A sum of squares for a Heisenberg magnet on a strip of four triangles

Site i has spin sᵢ and spin vector Sᵢ (ħ = 1). Enclose the lowest eigenvalue E₀ of
  H = S₁·S₂ + S₁·S₃ + S₂·S₃ + 4S₂·S₄ + 4S₃·S₄ + 4S₃·S₅ + S₄·S₅ + S₄·S₆ + S₅·S₆, with all spins 1/2

Bounds are rounded outwards (lower ones down, upper ones up). Percentages come from the rounded numbers as printed.

The aim is to write the energy as a constant plus squares A†A, whose means cannot be negative. Write [i j] for 4Sᵢ·Sⱼ. For spins ½, [i j]² = 3 − 2[i j] and [i j][j k] + [j k][i j] = 2[i k]. H is unchanged by the site permutation (1 6)(2 5)(3 4). Average the ground state over the group that this generates, and write ≃ between operators that then have equal means. Let K = 4H ≃ 2[1 2] + 2[1 3] + 2[2 3] + 8[2 4] + 4[3 4], and take
  A₁ = 2 − 4[2 3] − 2[3 4] + [3 5] + 8[3 6] + 5[5 6]
    A₁² = 334 − 48[2 3] − 16[3 4] + 82[3 5] − 86[3 6] − 14[5 6] + 16[2 4] − 8[2 5] − 64[2 6] − 40[2 3][5 6] − 4[4 5] − 32[4 6] − 20[3 4][5 6] ≃ 334 − 52[2 3] − 16[3 4] + 98[2 4] − 86[1 4] − 14[1 2] − 8[2 5] − 64[1 5] − 40[1 2][4 5] − 32[1 3] − 20[1 2][3 4]
  A₂ = 7 + [3 4] + 2[3 5] + [4 5] + [5 6]
    A₂² = 70 + 16[3 4] + 22[3 5] + 16[4 5] + 12[5 6] + 2[3 4][5 6] + 4[3 6] + 2[4 6] ≃ 70 + 16[3 4] + 22[2 4] + 16[2 3] + 12[1 2] + 2[1 2][3 4] + 4[1 4] + 2[1 3]
  A₃ = 2[1 2] + 5[2 5] + 9[4 5]
    A₃² = 330 − 8[1 2] + 20[1 5] + 36[1 2][4 5] − 50[2 5] + 90[2 4] − 162[4 5] ≃ 330 − 8[1 2] + 20[1 5] + 36[1 2][4 5] − 50[2 5] + 90[2 4] − 162[2 3]
  A₄ = 4 + [2 4] + [3 4] + [4 5] + [4 6]
    A₄² = 28 + 6[2 4] + 6[3 4] + 6[4 5] + 6[4 6] + 2[2 3] + 2[2 5] + 2[2 6] + 2[3 5] + 2[3 6] + 2[5 6] ≃ 28 + 8[2 4] + 6[3 4] + 8[2 3] + 6[1 3] + 2[2 5] + 2[1 5] + 2[1 4] + 2[1 2]
Let W = A₁² + 10A₂² + A₃² + 29A₄², and compare it with the energy term by term:
operator | coefficient in W | in 80K
[1 2] | −14 + 10·12 − 8 + 29·2 = 156 | 160
[1 3] | −32 + 10·2 + 29·6 = 162 | 160
[2 3] | −52 + 10·16 − 162 + 29·8 = 178 | 160
[2 4] | 98 + 10·22 + 90 + 29·8 = 640 | 640
[3 4] | −16 + 10·16 + 29·6 = 318 | 320
[1 4] | −86 + 10·4 + 29·2 = 12 | 0
[2 5] | −8 − 50 + 29·2 = 0 | 0
[1 5] | −64 + 20 + 29·2 = 14 | 0
[1 2][4 5] | −40 + 36 = −4 | 0
[1 2][3 4] | −20 + 10·2 = 0 | 0
1 | 334 + 10·70 + 330 + 29·28 = 2176 | 0
So 80K ≃ W − 2176 + 4[1 2] − 2[1 3] − 18[2 3] + 2[3 4] − 12[1 4] − 14[1 5] + 4[1 2][4 5]. As ⟨W⟩ ≥ 0 and each bracket is −3 or 1, 4E₀ ≥ (−2176 − 12 − 2 − 18 − 6 − 12 − 14 − 12)/80 = −28.15.

For an upper bound, take −2a + 3b − c, where a = (1,2)(3,4)(5,6), b = (1,6)(2,4)(3,5), c = (1,4)(2,5)(3,6) are products of singlets (↑↓ − ↓↑)/√2. Between two of them, Sᵢ·Sⱼ is −3/4 or 3/4 times the overlap if their bonds link i to j in an odd or even number of steps, and otherwise 0. So
  ⟨a|H|a⟩ = (3/4)(−1 − 4 − 1) = −9/2
  ⟨a|b⟩ = −1/4, ⟨a|H|b⟩ = (−3/16)(−1 − 1 + 1 − 4 − 4 − 4 + 1 − 1 − 1) = 21/8
  ⟨a|c⟩ = −1/4, ⟨a|H|c⟩ = (−3/16)(−1 + 1 − 1 + 4 − 4 + 4 − 1 + 1 − 1) = −3/8
  ⟨b|H|b⟩ = (3/4)(−4 − 4) = −6
  ⟨b|c⟩ = 1/4, ⟨b|H|c⟩ = (3/16)(1 + 1 + 1 − 4 − 4 − 4 + 1 + 1 + 1) = −9/8
  ⟨c|H|c⟩ = (3/4)(0) = 0
and ⟨H⟩ = [4·(−9/2) − 12·(21/8) + 4·(−3/8) + 9·(−6) − 6·(−9/8)]/[4 − 12·(−1/4) + 4·(−1/4) + 9 − 6·(1/4) + 1] = −393/58 ≤ −6.7758.

Hence −7.0375 ≤ E₀ ≤ −6.7758, a gap of 3.9% of the trial energy's depth below the spectrum's mean (at 0). Numerically (uncertified) E₀ ≈ −6.8116, so the lower bound has 86% of the slack.